Certified bond orders and spin correlations of p-divinylbenzene in the Pariser–Parr–Pople model

The molecule is C₁₀H₁₀, with the SMILES C=Cc1ccc(C=C)cc1. Its 10 carbons, numbered in that order, have one π orbital each, and the 10 bonds are 1–2–…–8, 9–10, 3–10 and 6–9. The Hamiltonian is H = −Σ tᵢⱼhᵢⱼ + U Σ nᵢ↑nᵢ↓ + Σ Vᵢⱼ(nᵢ − 1)(nⱼ − 1), where hᵢⱼ = Σσ (c†ᵢσ cⱼσ + h.c.) hops along a bond. The hopping tᵢⱼ is 2.6 eV on 1–2 and 7–8, 2.2 eV on 2–3 and 6–7, and 2.4 eV on the other bonds, with U = 11.26 eV. The geometry is idealized as flat, with bonds of 1.4 Å, regular rings, radial bonds from the rings and 120° angles in the chains; 1–2–3–4 and 9–6–7–8 are trans. The last sum has each pair of atoms once. At r Å apart, Vᵢⱼ is Ohno's form U/√(1 + (Ur/14.4)²) rounded to 0.01 eV, which at the shortest distances gives 7.59 eV at 1.40 Å, 5.25 eV at 2.425 Å and 4.68 eV at 2.80 Å.

Consider the lowest state of this finite lattice model with 10 π electrons and total spin S = Sᶻ = 0, or the equal mixture if there are several. We bound its expectation values of 11 local operators X, such as h₁₂, n₁↑n₁↓ and S₁·S₂. A bond's order is ⟨hᵢⱼ⟩/2.

Bounds are rounded outwards (lower ones down, upper ones up, after a tiny safety margin that can shift even round values). Ratios and percentages come from the printed numbers.

The Hückel levels are ±5.255, ±3.960, ±2.564, ±2.400 and ±1.459 eV, so 10 free electrons close a shell below a gap of 2.918 eV. Atom by atom, the frontier orbitals are (0.45, 0.25, −0.36, −0.23, 0.23, 0.36, −0.25, −0.45, 0.23, −0.23) at −1.459 eV and (0.45, −0.25, −0.36, 0.23, 0.23, −0.36, −0.25, 0.45, 0.23, 0.23) at 1.459 eV. A Lanczos vector of spin 0 over 63,504 determinants shows that the lowest singlet has ⟨H⟩ ≤ −22.6965 eV, against −21.2583 eV for the best determinant found, a correlation energy of 1.4382 eV. So that singlet's ⟨X⟩ lies between the least and greatest values over all moments that obey its ceiling on ⟨H⟩, make ⟨A†B⟩ a positive semidefinite matrix, and have ⟨A†Z⟩ = 0 for Z = Σnᵢ − 10 and the total Sᶻ and S⁺. They are also invariant under spin rotations, particle–hole conjugation and the symmetry (1↔8, 2↔7, 3↔6, 4↔9, 5↔10). A and B run over 1, cᵢσ, nᵢ, nᵢ↑nᵢ↓, cᵢ↑cᵢ↓ and the spins Sᵢ and the families below, together with adjoints, spin-rotated images and i ↔ j.

level | added | moments | ⟨H⟩ ≥ | room under the ceiling | room/correlation energy | seconds for all X
1 | nᵢ↓cᵢ↑ on the 10 atoms | 155 | −26.4241 | 3.7276 | 259% | 2.1
2 | c†c and cc on all 45 pairs (the D, Q and G conditions); Sᶻᵢcⱼ↑ + S⁻ᵢcⱼ↓ on the 10 bonds | 945 | −22.9079 | 0.2114 | 15% | 68
3 | nᵢcⱼ↑ on the 10 bonds; c†ⱼ↓cᵢ↑cᵢ↓ on the 10 bonds; Sᶻᵢcₖ↑ + S⁻ᵢcₖ↓ on the 12 pairs i, k two bonds apart | 1667 | −22.8613 | 0.1648 | 11% | 140
4 | stationarity conditions, ⟨[H, A†B]⟩ = 0, true of any eigenstate, for A and B of the form cᵢ↑ or nᵢ↓cᵢ↑ | 1702 | −22.8605 | 0.1640 | 11% | 160

Each end of each interval on ⟨X⟩ has its own verified certificate.

X | free electrons | level 1 | level 2 | level 3 | level 4 | symmetry-averaged trial state
h₁₂ | 1.852 | [0.58, 2.01] | [1.58, 1.91] | [1.618, 1.896] | [1.637, 1.878] | 1.797
h₂₃ | 0.741 | [−0.37, 1.70] | [0.37, 0.88] | [0.399, 0.839] | [0.511, 0.732] | 0.596
h₃₄ | 1.228 | [0.04, 1.83] | [0.99, 1.38] | [1.031, 1.359] | [1.086, 1.290] | 1.214
h₃,₁₀ | 1.228 | [0.08, 1.84] | [1.00, 1.38] | [1.033, 1.360] | [1.089, 1.291] | 1.216
h₄₅ | 1.376 | [0.23, 1.93] | [1.10, 1.48] | [1.134, 1.455] | [1.185, 1.395] | 1.308
h₁₂ − h₂₃ | 1.111 | [−0.90, 2.30] | [0.76, 1.50] | [0.822, 1.464] | [0.943, 1.330] | 1.201
n₁↑n₁↓ | 0.250 | [0.01, 0.42] | [0.119, 0.216] | [0.125, 0.210] | [0.126, 0.210] | 0.168
n₃↑n₃↓ | 0.250 | [0.04, 0.45] | [0.154, 0.250] | [0.164, 0.247] | [0.164, 0.246] | 0.209
S₁·S₂ | −0.321 | [−0.71, 0.71] | [−0.523, −0.372] | [−0.514, −0.379] | [−0.508, −0.385] | −0.452
S₂·S₃ | −0.051 | [−0.64, 0.64] | [−0.159, 0.016] | [−0.140, 0.005] | [−0.135, 0.002] | −0.053
S₄·S₁₀ | 0.000 | [−0.67, 0.67] | [−0.047, 0.087] | [−0.031, 0.081] | [−0.031, 0.081] | 0.038

Level 2 proves that bond 1–2 has a higher order than 2–3, that the interaction lowers ⟨n₁↑n₁↓⟩ and that the interaction lowers ⟨S₁·S₂⟩. Level 3 proves that the interaction lowers ⟨n₃↑n₃↓⟩. No level proves that the spins on atoms 4 and 10 are ferromagnetically correlated, as in the trial state. Subtracting level 4's intervals of h₁₂ and h₂₃ would give [0.905, 1.367], 1.19 times as wide as bounding the difference itself. Stationarity narrows the intervals by 0% for S₄·S₁₀ up to 50% for h₂₃.

A worse trial state raises the ceiling. At level 3 the interval for h₂₃ then grows like this:

ceiling raised by | room | interval | width/√room
0 | 0.1648 | [0.399, 0.839] | 1.1
0.2 | 0.3648 | [0.293, 0.948] | 1.1
0.5 | 0.6648 | [0.181, 1.064] | 1.1
2 | 2.1648 | [−0.165, 1.418] | 1.1

From the first row to the third, the width goes as the room to the power 0.50, near the ½ expected if the least energy at fixed ⟨X⟩ is quadratic in ⟨X⟩.